Testing seven moments of three qubits

X, Y, Z are Pauli matrices. Does any state have these means?
  (a) ⟨Z₂⟩ = −0.4, ⟨Z₃⟩ = −0.1, ⟨Y₁Y₃⟩ = −0.8, ⟨Z₂Z₃⟩ = 0.3, ⟨X₁X₂Z₃⟩ = −0.5, ⟨Y₁Z₂Y₃⟩ = 0.4, ⟨Z₁X₂X₃⟩ = 0.9
  (b) ⟨Z₂⟩ = 0.9, ⟨Z₃⟩ = 0.3, ⟨Y₁Y₃⟩ = −0.1, ⟨Z₂Z₃⟩ = −0.1, ⟨X₁X₂Z₃⟩ = 0, ⟨Y₁Z₂Y₃⟩ = 0, ⟨Z₁X₂X₃⟩ = −0.3
  (c) ⟨Z₂⟩ = 0.6, ⟨Z₃⟩ = −0.2, ⟨Y₁Y₃⟩ = 0.8, ⟨Z₂Z₃⟩ = −0.1, ⟨X₁X₂Z₃⟩ = 0.6, ⟨Y₁Z₂Y₃⟩ = 0.6, ⟨Z₁X₂X₃⟩ = 0
  (d) ⟨Z₂⟩ = 0.4, ⟨Z₃⟩ = 0.4, ⟨Y₁Y₃⟩ = −0.1, ⟨Z₂Z₃⟩ = 0.2, ⟨X₁X₂Z₃⟩ = 1, ⟨Y₁Z₂Y₃⟩ = 0.4, ⟨Z₁X₂X₃⟩ = −0.2

(a) For A = x₁·Z₁X₂ + x₂·X₃ + x₃·Z₂X₃ + x₄·iY₁Z₃ + x₅·iY₃ with real x, every state has ⟨A†A⟩ = xᵀMx ≥ 0. Here Mᵢⱼ is the real part of ⟨Oᵢ†Oⱼ⟩, for the operators O in A:
  M₁₁ = 1; M₁₂ = ⟨Z₁X₂X₃⟩; M₁₃ = 0; M₁₄ = ⟨X₁X₂Z₃⟩; M₁₅ = 0
  M₂₂ = 1; M₂₃ = ⟨Z₂⟩; M₂₄ = ⟨Y₁Y₃⟩; M₂₅ = −⟨Z₃⟩
  M₃₃ = 1; M₃₄ = ⟨Y₁Z₂Y₃⟩; M₃₅ = −⟨Z₂Z₃⟩
  M₄₄ = 1; M₄₅ = 0
  M₅₅ = 1
With the given numbers, M = [[1, 0.9, 0, −0.5, 0], [0.9, 1, −0.4, −0.8, 0.1], [0, −0.4, 1, 0.4, −0.3], [−0.5, −0.8, 0.4, 1, 0], [0, 0.1, −0.3, 0, 1]]. No principal 2 × 2 minor is negative. Completing squares,
  10xᵀMx = (1/10)(10x₁ + 9x₂ − 5x₄)² + (1/10)(x₂ − 3x₃ + 10x₅)² + (1/30)(−7x₂ + 8x₃ + 15x₄)² + (1/6)(x₂ − 11x₃)² − (66/5)x₃².

The squared forms are independent, so a negative coefficient makes xᵀMx negative for some x, and no state has these means. For example, A = 2Z₁X₂ − 3X₃ − Z₂X₃ − iY₁Z₃ demands 15 − 12⟨Z₁X₂X₃⟩ − 4⟨X₁X₂Z₃⟩ + 6⟨Z₂⟩ + 6⟨Y₁Y₃⟩ + 2⟨Y₁Z₂Y₃⟩ ≥ 0, but 15 − 12·0.9 − 4·(−0.5) + 6·(−0.4) + 6·(−0.8) + 2·0.4 = −0.2.

(b) With the given numbers, M = [[1, −0.3, 0, 0, 0], [−0.3, 1, 0.9, −0.1, −0.3], [0, 0.9, 1, 0, 0.1], [0, −0.1, 0, 1, 0], [0, −0.3, 0.1, 0, 1]]. Completing squares,
  10xᵀMx = (1/10)(10x₁ − 3x₂)² + (1/10)(−x₂ + 10x₄)² + (3x₂ + 3x₃ − x₅)² + (x₃ + 4x₅)² − 7x₅².

No state has these means: A = Z₁X₂ + 3X₃ − 3Z₂X₃ + iY₃ demands 20 + 6⟨Z₁X₂X₃⟩ − 18⟨Z₂⟩ − 6⟨Z₃⟩ + 6⟨Z₂Z₃⟩ ≥ 0, but 20 + 6·(−0.3) − 18·0.9 − 6·0.3 + 6·(−0.1) = −0.4.

(c) With the given numbers, M = [[1, 0, 0, 0.6, 0], [0, 1, 0.6, 0.8, 0.2], [0, 0.6, 1, 0.6, 0.1], [0.6, 0.8, 0.6, 1, 0], [0, 0.2, 0.1, 0, 1]]. Completing squares,
  10xᵀMx = (2/5)(5x₁ + 3x₄)² + (1/10)(2x₂ + x₃ + 10x₅)² + (1/40)(20x₂ + 15x₃ + 16x₄)² + (1/6840)(−68x₂ + 171x₃)² − (184/171)x₂².

No state has these means: A = 2Z₁X₂ + 3X₃ + Z₂X₃ − 4iY₁Z₃ − iY₃ demands 31 + 12⟨Z₁X₂X₃⟩ − 16⟨X₁X₂Z₃⟩ + 6⟨Z₂⟩ − 24⟨Y₁Y₃⟩ + 6⟨Z₃⟩ − 8⟨Y₁Z₂Y₃⟩ + 2⟨Z₂Z₃⟩ ≥ 0, but 31 − 16·0.6 + 6·0.6 − 24·0.8 + 6·(−0.2) − 8·0.6 + 2·(−0.1) = −0.4.

(d) With the given numbers, M = [[1, −0.2, 0, 1, 0], [−0.2, 1, 0.4, −0.1, −0.4], [0, 0.4, 1, 0.4, −0.2], [1, −0.1, 0.4, 1, 0], [0, −0.4, −0.2, 0, 1]]. Completing squares,
  10xᵀMx = (2/5)(5x₁ − x₂ + 5x₄)² + (2/5)(−2x₂ − x₃ + 5x₅)² + (1/15)(4x₂ + 12x₃ + 5x₄)² + (1/1560)(104x₂ − 5x₄)² − (175/104)x₄².

No state has these means: A = 2Z₁X₂ + Z₂X₃ − 2iY₁Z₃ demands 9 − 8⟨X₁X₂Z₃⟩ − 4⟨Y₁Z₂Y₃⟩ ≥ 0, but 9 − 8 − 4·0.4 = −0.6.